8 to 36 fermions held together by a Yukawa potential

N identical fermions move in the three-dimensional continuum at zero total momentum, with H = Σpᵢ²/2m + Σv(rᵢⱼ) over all pairs and v(r) = −exp(−0.2r)/r. Units are ħ = m = 1. They have two spin states. Bound the bottom E of the spectrum when these hold 5 + 3, 9 + 9 or 20 + 16 particles.

Bounds are rounded outwards (lower ones down, upper ones up), with each boson energy in the summary rounded up. Gaps come from the printed numbers.

Pairs. At zero total momentum H is the sum over pairs of ap² + v with a = 2/N (Hall–Post), so an even pair is above that operator's lowest even level, and an odd pair above its lowest odd one (0 if there is none). Even pairs outnumber odd ones by at most Σ(column − row) over the Young diagram whose columns are the spin populations.
Stars. H is also half the sum, over each choice of a central particle, of the others moving independently around it in ap² + v with a = 1/(N − 1) (Lévy-Leblond). They must fill its levels by Pauli's rule. Let Fₙ be the sum of the lowest n states; labels such as 1p count the levels within a partial wave. A spin state with n particles then contributes [(N − n)Fₙ + nFₙ₋₁]/2.
Upper bounds come from determinants of oscillator orbitals, the lowest being exp(−r²/2s), filled in the order x, y, z, xx, xy, xz, yy, …. With Q quanta, their internal kinetic energy is (Q + (3/2)(N − 1))/2s, and their potential energy is a sum of Talmi integrals Iₖ, the means of v in the densities r²ᵏ exp(−r²/2s). As v is concave in r², any tangent α + λr² lies above it, and that solvable problem bounds E from the same side (envelope theory).

N = 5 + 3. At a = 1/4 the even and odd levels are at least −0.8142 and −0.0931. The diagram gives −10, so at least 19 of the 28 pairs are odd, and E ≥ 9 × (−0.8142) + 19 × (−0.0931) ≥ −9.10. At a = 1/7 the lowest states are at or above −1.5583 (1s), −0.2681 (2s) and −0.2635 (1p ×3), so E ≥ 1.5 F₅ + 2.5 F₄ + 2.5 F₃ + 1.5 F₂ = 1.5 × (−2.6169) + 2.5 × (−2.3534) + 2.5 × (−2.0899) + 1.5 × (−1.8264) ≥ −17.78. The determinant has Q = 7 and ⟨H⟩ = 8.75/s + 7I₀ + (71/4)I₁ − (1/2)I₂ + (15/4)I₃. At s = 1.35, I₀, I₁, … ≈ −0.518993, −0.299432, −0.214841, −0.168161, so ⟨H⟩ ≈ 6.4815 − 9.4711 and E ≤ −2.98. The tangent at r = 3.79 has α ≈ −0.2323 and λ ≈ 0.007566, so E ≤ 28α + 17.5√(16λ) ≤ −0.41.

N = 9 + 9. At a = 1/9 the even and odd levels are at least −2.057 and −0.384. The diagram gives −63, so at least 108 of the 153 pairs are odd, and E ≥ 45 × (−2.057) + 108 × (−0.384) ≥ −134.1. At a = 1/17 the lowest states are at or above −4.054 (1s), −0.876 (2s), −0.874 (1p ×3), −0.301 (3s) and −0.299 (2p ×3), so E ≥ 9 F₉ + 9 F₈ = 9 × (−8.750) + 9 × (−8.451) ≥ −154.9. The determinant has Q = 26 and ⟨H⟩ = 25.75/s + (103/4)I₀ + (171/2)I₁ − (51/4)I₂ + 44I₃ + (21/2)I₄. At s = 0.441, I₀, I₁, … ≈ −1.021, −0.6265, −0.4710, −0.3832, −0.3255, so ⟨H⟩ ≈ 58.4 − 94.1 and E ≤ −35.7. The tangent at r = 2.2 has α ≈ −0.5035 and λ ≈ 0.04355, so E ≤ 153α + 51.5√(36λ) ≤ −12.5.

N = 20 + 16. At a = 1/18 the even and odd levels are at least −4.304 and −0.936. The diagram gives −294, so at least 462 of the 630 pairs are odd, and E ≥ 168 × (−4.304) + 462 × (−0.936) ≥ −1156. At a = 1/35 the lowest states are at or above −8.552 (1s), −1.995 (2s), −1.994 (1p ×3), −0.787 (3s), −0.786 (2p ×3), −0.784 (1d ×5), −0.372 (4s), −0.371 (3p ×3) and −0.370 (2d ×5), so E ≥ 8 F₂₀ + 10 F₁₉ + 10 F₁₆ + 8 F₁₅ = 8 × (−25.819) + 10 × (−25.449) + 10 × (−24.337) + 8 × (−23.966) ≥ −897. The determinant has Q = 78 and ⟨H⟩ = 65.25/s + ⟨V⟩. At s = 0.198, ⟨H⟩ ≈ 330 − 558 and E ≤ −228. The tangent at r = 1.61 has α ≈ −0.7477 and λ ≈ 0.1148, so E ≤ 630α + 130.5√(72λ) ≤ −95.

Summary. The first bound puts every pair in the even level. The gap is between the best lower bound and the upper one, relative to the size of the lower bound.
N | no Pauli rule | parity | stars | upper bound | gap
5 + 3 | −22.80 | −9.10 | −17.78 | −2.98 | 67% (parity)
9 + 9 | −314.8 | −134.1 | −154.9 | −35.7 | 73% (parity)
20 + 16 | −2712 | −1156 | −897 | −228 | 75% (stars)
Subtracting the energy of a Gaussian state of as many bosons proves that antisymmetry costs at least −9.10 + 18.56 = 9.46 for N = 8, −134.1 + 262.6 = 128.5 for N = 18 and −897 + 2282 = 1385 for N = 36.